Quantum Max Cut on a graph with 6 vertices and 10 edges

On 6 qubits, hᵢⱼ = (1 − SWAPᵢⱼ)/2 projects on a singlet. Bound the top eigenvalue λ of Σ hᵢⱼ over the 10 edges 1–2, 2–3, 2–4, 2–5, 3–4, 3–5, 3–6, 4–5, 4–6, 5–6.

Bounds are rounded outwards (lower ones down, upper ones up). Percentages come from the printed bounds, and the share of λ that the matching achieves is rounded down.

Any state's score bounds λ from below. A maximum cut, {1,3,4,5} | {2,6}, misses 3–4, 3–5, 4–5, and scores 7/2 as a product state. Singlets on the matching 1–2, 3–6, 4–5 leave 1/4 on the other edges, and score 3 + 7/4 = 4.75.

From above, a star of d edges has Σh ≤ (d+1)/2, so the positive parts of 2⟨h⟩ − 1 form a fractional matching. Its dual, yᵢ + yⱼ ≥ 1 with y = 1 on {2} and 1/2 on {3,4,5,6} (0 elsewhere), gives λ ≤ (10 + 3)/2 = 6.5.

Squares of Hermitian operators are nonnegative, and expand by h² = h and {hᵢⱼ, hᵢₖ} = (hᵢⱼ + hᵢₖ − hⱼₖ)/2. Images are under the 6 symmetries generated by (4 5) and (3 4).
  (3 − 2h₁₂ − (h₂₃ + h₂₄ + h₂₅))² = 9 − 5h₁₂ − 3(h₂₃ + h₂₄ + h₂₅) − (h₁₃ + h₁₄ + h₁₅) − 0.5(h₃₄ + h₃₅ + h₄₅), weight 42
  (5 − 2h₂₃ − 3(h₃₄ + h₃₅ + h₃₆))² = 25 − 7h₂₃ − 9(h₃₄ + h₃₅ + h₃₆) − 3(h₂₄ + h₂₅ + h₂₆) − 4.5(h₄₅ + h₄₆ + h₅₆), weight 7, 3 images
  (8 − 5(h₃₆ + h₄₆ + h₅₆))² = 64 − 30(h₃₆ + h₄₆ + h₅₆) − 12.5(h₃₄ + h₃₅ + h₄₅), weight 3
The weighted sum is ≥ 0, with constant 42×9 + 3×7×25 + 3×64 = 1095. Dropping non-edges, each coefficient of −h should reach 216:
  1–2: 42×5 = 210, short by 6
  2–3, 2–4, 2–5: 42×3 + 7×7 + 2×7×3 = 217
  3–4, 3–5, 4–5: 42×0.5 + 2×7×9 + 7×4.5 + 3×12.5 = 216
  3–6, 4–6, 5–6: 7×9 + 2×7×4.5 + 3×30 = 216
Since h ≤ 1, λ ≤ (1095 + 6)/216 < 5.0973.

Diagonalization certifies 4.86602 ≤ λ ≤ 4.86603. Measured from the lower end, the stars are 34% off and these squares 4.8%. At level k of a hierarchy, a semidefinite program finds the best sum of squares of degree-k polynomials in Paulis or swaps:
  Pauli level 1 (7 moments): λ ≤ 5.8751, 21% off
  swap level 1 (19 moments): λ ≤ 4.8885, 0.46% off
  Pauli level 2 (19 moments): λ ≤ 4.86655, 0.011% off
  swap level 2 (23 moments, 0.1 s): λ ≤ 4.86603, <0.001% off

Uncertified ⟨h⟩ at swap level 1 (in brackets, one of several top eigenstates, symmetrized), for one edge of each symmetry class: 0.83 (0.93) on 1–2, 0.40 (0.33) on 2–3, 0.46 (0.50) on 3–4, 0.50 (0.48) on 3–6. The relaxation puts 4.112 on the 10 pairs within {2…6}, where a total spin ≥ 1/2 allows (5 − 1)(5 + 3)/8 = 4. That constraint alone gives 4.86603, closing over 99% of the gap.

Total spin 3 scores 0. For each lower total spin S, the top eigenvalue, and its bound from swap level 1 with ⟨hS²⟩ = S(S+1)⟨h⟩ imposed:
  S = 2, irrep [5,1], dimension 6 − 1 = 5: x/2 ≈ 2.757, where x³ − 10x² + 28x − 18 = 0; bound 2.758
  S = 1, irrep [4,2], dimension 15 − 6 = 9: x/2 ≈ 4.473, where x³ − 18x² + 100x − 170 = 0; bound 4.473
  S = 0, irrep [3,3], dimension 20 − 15 = 5: x/2 ≈ 4.866, where x² − 16x + 61 = 0; bound 4.867
Only S = 0 has a bound reaching λ.

By the printed squares alone, the matching achieves 4.75/5.0973 ≥ 93.1% of λ.